24 spin-polarized electrons on Haldane's sphere at 2l = 35 with softened Coulomb repulsion

N = 24 spin-polarized electrons share the 36 orbitals of one Landau level on a sphere, a finite shell with l = 35/2. That is one flux quantum below the value 2l = (3/2) N of the conjugate Laughlin ν = 2/3 state. With n_m the number of pairs of angular momentum 2l − m (m odd), and Haldane's pseudopotentials V_m as coefficients,
H = 0.3976 n₁ + 0.2766 n₃ + 0.2255 n₅ + 0.1965 n₇ + 0.1775 n₉ + 0.1641 n₁₁ + 0.154 n₁₃ + 0.1463 n₁₅ + 0.1402 n₁₇ + 0.1353 n₁₉ + 0.1314 n₂₁ + 0.1283 n₂₃ + 0.1258 n₂₅ + 0.1238 n₂₇ + 0.1223 n₂₉ + 0.1213 n₃₁ + 0.1206 n₃₃ + 0.1203 n₃₅.
These are the rounded values for 1/√(r² + 1) (in units of e²/εℓ) in the n = 0 Landau level, with r the chord in magnetic lengths ℓ and radius √(35/2). There is no neutralizing background. Bound the ground-state energy E.

Bounds are rounded outwards (lower ones down, upper ones up), and the certificate's constant down. Gaps come from the printed numbers, and the shares of the excess are rounded to sum to 100%.

The 18 numbers n_m ≥ 0 sum to 276. Spread evenly over the pair states they give 55.011, the mean energy of all 1.2×10⁹ states. The occupations 011111100000111111111111000001111110 of the L_z orbitals give E ≤ 54.137. An unrestricted determinant (0.3 s) gives E ≤ 53.951. Gaps to the best upper bound are given as shares of the 1.060 gained below that mean.

Minimizing ⟨H⟩ over mean n_m, under conditions that every state obeys, bounds E from below. The rank-k density multipole has the square G_k = 24 + 2 Σ R_k(m) n_m ≥ 0, where the 6j symbol in R_k(m) = 36(−1)^m{35/2 35/2 35−m; 35/2 35/2 k} makes it a polynomial in x = (35 − m)(36 − m)/647.5 − 1: R₁ = x, R₂ = (3885 x² + 6 x − 1295)/2584. The twelve holes form h_m = n_m − (1/3) w_m ≥ 0 pairs in a channel of w_m states, so n₁ ≥ 23, n₃ ≥ 65/3, n₅ ≥ 61/3 and so on.
With G₁ alone, the minimum 45.993 has n₉ = 890/17 and n₁₁ ≈ 223.65, where R₁ ≈ 0.084, −0.073 and G₁ = 0. Dually, with rounded multipliers, every V_m ≥ 0.1703 + 0.0851 R₁, and Σ R_k n_m ≥ −12, so E ≥ 276·0.1703 − 12·0.0851 ≥ 45.981.
With G₁ and G₂ alone, the minimum 49.584 has n₅ ≈ 18.98, n₇ ≈ 188.78 and n₃₅ ≈ 68.24, where R₂ ≈ −0.214, −0.404, 1.000 and G₁ = G₂ = 0. Dually, again with rounded multipliers, every V_m ≥ 0.1864 + 0.1117 R₁ + 0.0456 R₂, so E ≥ 276·0.1864 − 12·0.1573 ≥ 49.558.
With G₁, …, G₃ alone, the minimum 51.907 has n₃ ≈ 37.36, n₅ ≈ 104.43, n₁₉ ≈ 99.66 and n₂₁ ≈ 34.54, where R₃ ≈ −0.317, −0.450, 0.385, 0.246 and G₁ = G₂ = G₃ = 0.
With G₁, …, G₄ alone, the minimum 52.663 has n₃ ≈ 83.31, n₅ ≈ 26.94, n₁₃ ≈ 8.23, n₁₅ ≈ 127.96 and n₃₅ ≈ 29.56, where R₄ ≈ −0.434, −0.194, 0.213, −0.015, 1.000 and G₁ = G₂ = G₃ = G₄ = 0.
Each row gives the bound, and the multipole that its minimum violates most, both from unrounded n_m.
conditions | E ≥ | gap | worst multipole | time
G_k, k ≤ 1 | 45.993 | 751% | G₂ = −248 | <1 ms
G_k, k ≤ 2 | 49.584 | 412% | G₃ = −260 | 1 ms
G_k, k ≤ 3 | 51.907 | 193% | G₄ = −156 | 2 ms
G_k, k ≤ 4 | 52.663 | 122% | G₅ = −157 | 2 ms
G_k, k ≤ 5 | 53.222 | 69% | G₆ = −90 | 3 ms
G_k, k ≤ 6 | 53.385 | 53% | G₁₅ = −68 | 4 ms
G_k, k ≤ 8 | 53.402 | 52% | G₁₆ = −52 | 7 ms
G_k, k ≤ 10 | 53.404 | 52% | G₁₁ = −56 | 7 ms
G_k, k ≤ 12 | 53.414 | 51% | G₁₃ = −62 | 8 ms
G_k, k ≤ 16 | 53.458 | 47% | G₁₇ = −36 | 10 ms
G_k, k ≤ 20 | 53.478 | 45% | G₂₈ = −4.3 | 30 ms
G_k, k ≤ 28 | 53.478 | 45% | G₃₃ = −2.5 | 40 ms
G_k, k ≤ 35 | 53.478 | 45% | all ≥ 0 | 60 ms
all G_k, holes | 53.672 | 26% | all ≥ 0 | 70 ms
Onsager's choice, subtracting the potential's own multipole expansion, gives 53.146 (gap 76%).

A rounded certificate for the full linear program subtracts
0.06471 G₁ + 0.0352 G₂ + 0.01509 G₃ + 0.00397 G₄ + 0.00069 G₁₆ + 0.00153 G₁₇ + 0.00172 G₁₈ + 0.00088 G₁₉ + 0.04233 h₁ + 0.00005 h₉ + 0.00122 h₁₁ + 0.00039 h₂₁ + 0.00056 h₂₃ + 0.00089 h₂₅ + 0.00053 h₂₇ + 0.0005 h₂₉ + 0.00047 h₃₁
from H, leaving the constant −1.955314 and pair energies ≥ 0.201542. So E ≥ 276·0.201542 − 1.955314 ≥ 53.670. The best trial state's excess of 0.281 over that sits, by unrounded values, in G₂ (23%), h₁ (23%), G₃ (18%), G₁ (15%), G₄ (7%) and G₁₈ (4%), with the other 10% in smaller terms. The unrounded certificate, which isn't printed, proves the stronger 53.672.

For cubic O, O†O + OO† has no three-body part, so it constrains the n_m too. Its positivity for O = a†a†a† (T1: 48 blocks up to 6×6, 0.2 s) leaves the bound as it is. Adding O = a†a†a (T2: 52 blocks up to 18×18, 0.5 s) gives 53.745 (gap 19%). In all, 53.745 ≤ E ≤ 53.951, with the lower bound from the run with T2, whose own certificate isn't printed.

The mean n_m for m ≤ 19 at each optimum, and the structure factor from all the unrounded n_m (uncertified):
m | x | spread evenly | linear program | + T1, T2 | best trial
1 | 0.84 | 30.23 | 23.00 | 23.00 | 24.49
3 | 0.63 | 28.48 | 24.56 | 30.21 | 29.23
5 | 0.44 | 26.72 | 44.31 | 31.40 | 31.24
7 | 0.25 | 24.97 | 22.62 | 25.78 | 26.11
9 | 0.08 | 23.22 | 17.67 | 21.95 | 20.78
11 | −0.07 | 21.47 | 16.33 | 20.21 | 18.95
13 | −0.22 | 19.71 | 15.99 | 19.47 | 19.45
15 | −0.35 | 17.96 | 24.03 | 18.54 | 20.03
17 | −0.47 | 16.21 | 21.45 | 17.29 | 18.96
19 | −0.58 | 14.46 | 20.40 | 15.22 | 16.07
G_k/24 for k = 1, …, 12, linear program: 0, 0, 0, 0, 0.18, 2.21, 0.17, 0.24, 0.02, 0.52, 0.31, 1.23.
+ T1, T2: 0.00, 0.01, 0.04, 0.15, 0.56, 0.89, 0.64, 0.52, 0.48, 0.47, 0.46, 0.44.
Best trial: 0.03, 0.08, 0.14, 0.21, 0.28, 1.16, 0.39, 0.42, 0.44, 0.48, 0.44, 0.44.

Adding ⟨H⟩ ≤ 53.951 and extremizing each quantity proves that every ground state has 23.00 ≤ ⟨n₁⟩ ≤ 26.77, 21.87 ≤ ⟨n₃⟩ ≤ 37.63, 2.93 ≤ ⟨G₆⟩ ≤ 37.31 and G₁ ≤ 3.22. As L(L + 1) = 323.75 G₁, its angular momentum is L ≤ 31, out of a possible 144.